Testing a trial state with one node for a cosh-type well in four-dimensional hyperbolic space

A particle in four-dimensional hyperbolic space of curvature −1 has H = −∇² + V with V = 2 cosh⁴r + 4 sech²r (ħ²/2m = 1), where r is the distance from a fixed point. E₀ < E₁ < … are its levels among radial states. Here ∇²ψ = ψ″ + 3ψ′ coth r, with weight sinh³r. Put y = sech²r ∈ (0, 1], so that y′ = −2y tanh r, tanh²r = 1 − y and V = 2/y² + 4y. The state ψ = (y − 1/2)φ with φ = sech⁶r has as many nodes as the eigenfunction of E₁, and mean energy C. Prove or refute the claim E₁ ≤ C.

Bounds are rounded outwards (lower ones down, upper ones up), and C is rounded towards E₁. Gaps and percentages come from the rounded numbers as printed.

The variational principle covers the trial state only if it is orthogonal to the exact lowest state. Here ψ′/φ = (3 − 8y) tanh r. Averaging over the normalized φ², ⟨yⁿ⁺¹⟩/⟨yⁿ⟩ = (2n + 9)/(2n + 13), so ⟨1/y²⟩ = 99/35, ⟨1/y⟩ = 11/7, ⟨y⟩ = 9/13, ⟨y²⟩ = 33/65 and ⟨y³⟩ = 33/85. Then
  norm = ⟨1/4 − y + y²⟩ = 1/4 − 9/13 + 33/65 = 17/260
  kinetic = ⟨9 − 57y + 112y² − 64y³⟩ = 9 − 513/13 + 3696/65 − 2112/85 = 132/85
  potential = ⟨1/(2y²) − 2/y + 2 + y − 4y² + 4y³⟩ = 99/70 − 22/7 + 2 + 9/13 − 132/65 + 132/85 = 7517/15470
so C = (132/85 + 7517/15470)/(17/260) = 63082/2023 < 31.2.

Let ξ = P exp(−∫W dr) have one node. States that vanish at ξ's node form a subspace of codimension one, on which Barta's argument works on each side, so E₁ ≥ inf U with U = Hξ/ξ = V + div W − W² + (2WP′ − ∇²P)/P and div W = W′ + 3W coth r. W is chosen to cancel the pole, and primes mean d/dr. Take P = y − 3/5 and W = (69/(50y) + 6/5) tanh r. Then
  2WP′ − ∇²P = −138/25 + 68y/25 + 54y²/5 = (46/5 + 54y/5)(y − 3/5)
  V + div W − W² = 239/(2500y²) + 13731/(2500y) + 1023/250 + 166y/25
  U = 239/(2500y²) + 13731/(2500y) + 3323/250 + 436y/25
  y²(U − 397/12) = 239/2500 + 13731y/2500 − 29687y²/1500 + 436y³/25 = (436/25)y(y − 7/12)² + (833/1500)(y − 2/5)² + 253/37500 + y/450 ≥ 0
so E₁ ≥ 397/12 > 33.0. That exceeds C, so the claim is false.

A second Ritz value is always an upper bound. Take φ = sech⁶r and the orthogonal χ = (y − 9/13)φ. Matrix elements are taken as (g, Hh) = ∫(g′h′ + Vgh). Averaging over the normalized φ², ⟨yⁿ⁺¹⟩/⟨yⁿ⟩ = (2n + 9)/(2n + 13), so ⟨1/y²⟩ = 99/35, ⟨1/y⟩ = 11/7, ⟨y⟩ = 9/13, ⟨y²⟩ = 33/65 and ⟨y³⟩ = 33/85. Then
  (φ, Hφ) = ⟨2/y² + 36 − 32y⟩ = 198/35 + 36 − 288/13 = 8874/455
  (φ, Hχ) = ⟨−18/(13y²) + 2/y − 324/13 + 912y/13 − 44y²⟩ = −1782/455 + 22/7 − 324/13 + 8208/169 − 1452/65 = 3152/5915
  (χ, Hχ) = ⟨162/(169y²) − 36/(13y) + 3254/169 − 13824y/169 + 1624y²/13 − 60y³⟩ = 16038/5915 − 396/91 + 3254/169 − 124416/2197 + 53592/845 − 396/17 = 207776/186745
  ‖χ‖² = ⟨81/169 − 18y/13 + y²⟩ = 81/169 − 162/169 + 33/65 = 24/845
The Ritz values solve (E − 8874/455)(E − 25972/663) = 1241888/124215, so E₀ ≤ 52369/1785 − √((228223/23205)² + 1241888/124215) < 19.1 and E₁ ≤ 52369/1785 + √((228223/23205)² + 1241888/124215) < 39.7.

So 33.0 ≤ E₁ ≤ 39.7, a gap of 38% of the spacing E₁ − E₀ (17.6). Numerically (uncertified) E₁ ≈ 36.05. On the same scale the lower bound misses it by 17%, and the upper by 21%.